Ground-state energy of a 1:2:1 mixture of point ions with Z = 1, 2 and 3 in 3 dimensions

Classical point ions of the species P, Q and R, with charges Z = 1, 2 and 3, fill space in the proportions 1:2:1. The pair energy is Z_i Z_j/r. A rigid background of charge density −1 neutralizes them, so a formula unit takes the volume 8. Bound E₀, the infimum of the energy per formula unit PQ₂R over all periodic arrangements, with any cell.

Bounds are rounded outwards (lower ones down, upper ones up). Gaps and other differences come from the printed bounds.

Spread each charge over a ball of radius a. That can only lower the repulsions, and the smeared system's field energy is nonnegative. Undoing the self-energy and the change in the background's attraction leaves −3Z²/(5a) − 2πZa²/5 per particle (Onsager, Lieb and Narnhofer). With one radius for all, the best volume is ΣZ²/ΣZ = 18/8, so a = 0.8129 and E₀ ≥ −19.929 (bounds use the unrounded a). It's better to let each cover just the background that it neutralizes, which gives −0.9Z²/a:
species | a | bound per particle | number
P | 0.62035 | −1.45080 | 1
Q | 0.78159 | −4.60598 | 2
R | 0.89470 | −9.05332 | 1
The sum is E₀ ≥ −19.7161.

Neutral crystals can coexist as thick slabs, and their energies add. The table gives Ewald energies per particle. It has the pure crystals and the best compounds tried (overall or for this composition), whose free parameters are tuned within a range.
formula | structure type | if unmixed | change | value, at most
P | bcc | – | – | −1.44423
Q | bcc | – | – | −4.58514
R | bcc | – | – | −9.01236
PQ | CsCl | −3.01469 | −0.00043 | −3.01512
QR | CsCl | −6.79875 | −0.00077 | −6.79952
PQ₂ | MoSi₂ (c/a = 3.38) | −3.53817 | −0.00038 | −3.53855
P₂Q | MgCu₂ | −2.49120 | −0.0052 | −2.49642
QR₂ | MoSi₂ (c/a = 3.23) | −7.53662 | −0.00036 | −7.53698
Q₂R | MgCu₂ | −6.06088 | −0.0017 | −6.06253
PQ₂R | Heusler | −4.90672 | 0.046 | −4.86037
P₅R | CaCu₅ (c/a = 0.71) | −2.70559 | −0.0021 | −2.70768
The lowest combination with the right composition is (1/4) R + (1/2) P₂Q + (3/4) Q₂R, with E ≤ −19.6384. Here P₂Q is Fd-3m (origin choice 1) with a = 3.175, Q at (0, 0, 0), P at (5/8, 5/8, 5/8). Here Q₂R is Fd-3m (origin choice 1) with a = 3.826, R at (0, 0, 0), Q at (5/8, 5/8, 5/8). This state is 0.0777 above the better smearing bound. Overlaps account (from unrounded values) for 0.8% (P–P), 0.5% (P–Q), 17.3% (Q–Q), 1.1% (Q–R) and 5.1% (R–R), and field energy for the rest.

More generally, replace each pair energy by a smooth h_ij(r) that is no larger. If the matrix of Fourier transforms ĥ_ij(k) is positive semidefinite, the sum of h over all pairs and self-pairs is a sum of squares over k, so keeping k = 0 alone gives E₀ ≥ [Σ n_i n_j ∫(h_ij − v_ij)/8 − Σ n_i h_ii(0)]/2, where n = 1, 2, 1 and v_ij is the true pair energy. A semidefinite program takes h_ij as a Gaussian-smoothed pair energy plus a polynomial in r² times a Gaussian, and interval arithmetic verifies it. Its dual is the relaxed optimum, a set of neighbour shells (uncertified, and counted only above 0.02 neighbours) that no crystal need have. The uniform balls aren't among these functions, which is why a low degree can do worse. The table has the nearest shell of the pairs with R. Gaps are relative to the size of the upper bound.
method | R around P | R around Q | R around R | lower bound | gap | seconds (per Gaussian width)
one radius | – | – | – | −19.929 | 1.5% | –
own radii | – | – | – | −19.7161 | 0.40% | –
degree 3 | – | 2.79 at 1.58 | 11.3 at 1.71 | −19.753 | 0.58% | 0.4
degree 7 | 2.51 at 1.40 | 2.95 at 1.55 | 7.24 at 1.66 | −19.6888 | 0.26% | 0.7
degree 15 | 4.63 at 1.39 | 3.85 at 1.55 | 4.05 at 1.66 | −19.6828 | 0.23% | 1.3
degree 25 | 4.43 at 1.39 | 4.43 at 1.55 | 3.16 at 1.66 | −19.6826 | 0.23% | 2.8
So −19.6826 ≤ E₀ ≤ −19.6384. For comparison, R has 8 R around R at 1.57; P₂Q has 6 P around P at 1.12, 6 Q around P at 1.32 and 4 Q around Q at 1.37; Q₂R has 6 Q around Q at 1.35, 6 R around Q at 1.59 and 4 R around R at 1.66.

Do the species mix? For one species with Z = 1 at density 1, the same method proves an energy ε of at least −1.448107 per particle. By scaling, a fully separated state, whatever its crystals, has E ≥ Σ n Z^(5/3) ε ≥ −19.6796, and the pure crystals above give E ≤ −19.6268. No trial state here is below −19.6796, so the bounds only show that mixing saves at most 0.0558 per formula unit.